A ground-state bootstrap for a spin-½ chain with XIX, XZ and Z terms

Each site n ∈ ℤ has a spin ½, with Pauli matrices Xₙ, Yₙ, Zₙ, and

H = Σₙ [XₙXₙ₊₂ + 1.5 XₙZₙ₊₁ − Zₙ].

Without a trial state, bound ⟨XₙXₙ₊₂⟩ and the energy per site, e, in every translation-invariant ground state.

Bounds are rounded outwards (lower ones down, upper ones up). Widths and percentages come from the printed bounds.

A ground state is stationary and no local operator A can lower its energy, so ⟨[H, A]⟩ = 0 and ⟨A†[H, A]⟩ ≥ 0. Here

[H, Xₙ] = 2i(−Yₙ + 1.5Xₙ₋₁Yₙ),
[H, Yₙ] = 2i(Xₙ − 1.5Xₙ₋₁Xₙ + 1.5ZₙZₙ₊₁ + Xₙ₋₂Zₙ + ZₙXₙ₊₂),
[H, Zₙ] = 2i(−1.5YₙZₙ₊₁ − Xₙ₋₂Yₙ − YₙXₙ₊₂).

A semidefinite program over locally translation-invariant density matrices on four spins gives only ⟨XₙXₙ₊₂⟩ ≥ −1. Each line adds one equation, or the real part of one inequality, rescaled and with its strings translated to the origin. It was picked for its gain and brevity, from up to 12 violated ones tried at that step. Its value at the previous optimum and the program's new bound follow. Any last steps that gained almost nothing are left out.
- A = 2X₁ + iY₁X₂: ⟨8X₁ − 12Z₁ + 15X₁Z₂ − 8X₁X₃⟩ ≤ 0 (was 8.00), and now ⟨XₙXₙ₊₂⟩ ≥ −0.881.
- A = Y₁Z₂: ⟨3Z₁ + 2X₁Z₂ − 3X₁X₂Z₃ − 2X₁Y₂Y₃ − 3Y₁Y₂Z₃ + 2Z₁Z₂X₃ − 2Y₁Y₂X₄ + 2X₁Z₃Z₄⟩ = 0 (was −0.76), and now ⟨XₙXₙ₊₂⟩ ≥ −0.878.
- A = X₁Y₂: ⟨3X₁ − 2X₁X₂ + 2Y₁Y₂ − 2X₁X₂Z₃ − 3X₁Y₂Y₃ − 3X₁Z₂Z₃ − 2X₁Z₂X₄⟩ = 0 (was 0.34), and now ⟨XₙXₙ₊₂⟩ ≥ −0.873.
- A = 2X₁ + iY₁ + iY₁X₂: ⟨4X₁ + 14Z₁ − 21X₁Z₂ + 4Z₁X₂ + 4X₁X₃ − 4X₁X₂X₃ − 6X₁Z₂X₃ − 4X₁X₃X₄⟩ ≥ 8 (was 7.36), and now ⟨XₙXₙ₊₂⟩ ≥ −0.867.

Starting afresh from ⟨XₙXₙ₊₂⟩ ≤ 1:
- A = Z₁Y₂: ⟨2Z₁ − 3X₁Z₂ − 8X₁X₃⟩ ≥ 0 (was −8.00), and now ⟨XₙXₙ₊₂⟩ ≤ 0.403.
- A = Y₂ − 3iZ₁X₂: ⟨4Z₁ − 3X₁Z₂ − 20X₁X₃⟩ ≥ 0 (was −3.33), and now ⟨XₙXₙ₊₂⟩ ≤ 0.243.
- A = X₂ + 2iY₂ + 2Z₁X₂: ⟨12X₁ + 2Z₁ − 27X₁Z₂ + 8Z₁Z₂ − 32X₁X₃⟩ ≥ 8 (was 6.83), and now ⟨XₙXₙ₊₂⟩ ≤ 0.235.

Starting afresh from e ≤ 2.140:
- A = X₁Y₂ + 3iY₁Y₂: ⟨18X₁ + 40Z₁ − 63X₁Z₂ − 12Z₁Z₂ − 76X₁X₃ + 12X₁Z₂X₃ + 18Z₁X₂Z₃ + 12Z₁X₂X₄⟩ ≥ 12 (was −147.61), and now e ≤ 0.578.
- A = 2Y₁ − iZ₁ − 2iZ₁Z₂: ⟨28X₁ + 4Z₁ + 51X₁Z₂ + 16Z₁X₂ + 52X₁X₃ + 16X₁Z₄ + 8X₁Z₂X₃ + 8X₁X₃Z₄⟩ ≤ −24 (was 59.99), and now e ≤ 0.320.
- A = Y₁ − 2Y₂ − 2iX₁X₂: ⟨4X₁ + 13Z₁ − 27X₁Z₂ + 6Y₁Y₂ + 6Z₁X₂ − 4X₁X₃⟩ ≥ 12 (was −17.36), and now e ≤ −0.242.

The state may be averaged over complex conjugation and over the Pauli strings that commute with H, which settles many equations. With the remaining ones that fit the window (for single strings A within it), and the inequalities of all A on k adjacent spins, the bounds are as follows. Widths are those of e, relative to the estimate |e| ≈ 1.58782 from the trial state below.

spins | k | equations | ⟨XₙXₙ₊₂⟩ | e | width / |e| | time
3 | 1 | 1 | −0.969 to 0.530 | −1.734 to 0.198 | 122% | 0.06 s
4 | 2 | 6 | −0.742 to 0.159 | −1.704 to −1.195 | 32% | 0.1 s
5 | 3 | 28 | −0.681 to −0.029 | −1.6111 to −1.362 | 16% | 1 s
6 | 3 | 120 | −0.668 to −0.089 | −1.602 to −1.379 | 14% | 26 s

A matrix-product state of bond dimension 32 has ⟨XₙXₙ₊₂⟩ = −0.6452 and proves e ≤ −1.58782. On five spins:

conditions | ⟨XₙXₙ₊₂⟩
equations only | −0.703 to 0.921
equations, k = 1 | −0.703 to 0.284
equations, k = 2 | −0.695 to 0.039
equations, k = 3 | −0.681 to −0.029
e ≤ −1.58782 only | −0.763 to −0.455
equations, k = 3, e ≤ −1.58782 | −0.681 to −0.513

The interval from commutators, of width 0.652, is 2.1 times wider than the one from the trial energy, of width 0.308. On five spins positivity alone gives e ≥ −1.6140, and commutators raise that to −1.6111, closing about 11% of its gap to −1.58782. Without a trial state, the best bounds are −0.668 ≤ ⟨XₙXₙ₊₂⟩ ≤ −0.089 and −1.602 ≤ e ≤ −1.379. They come from the first table's row for six spins. The programs' certificates are not printed.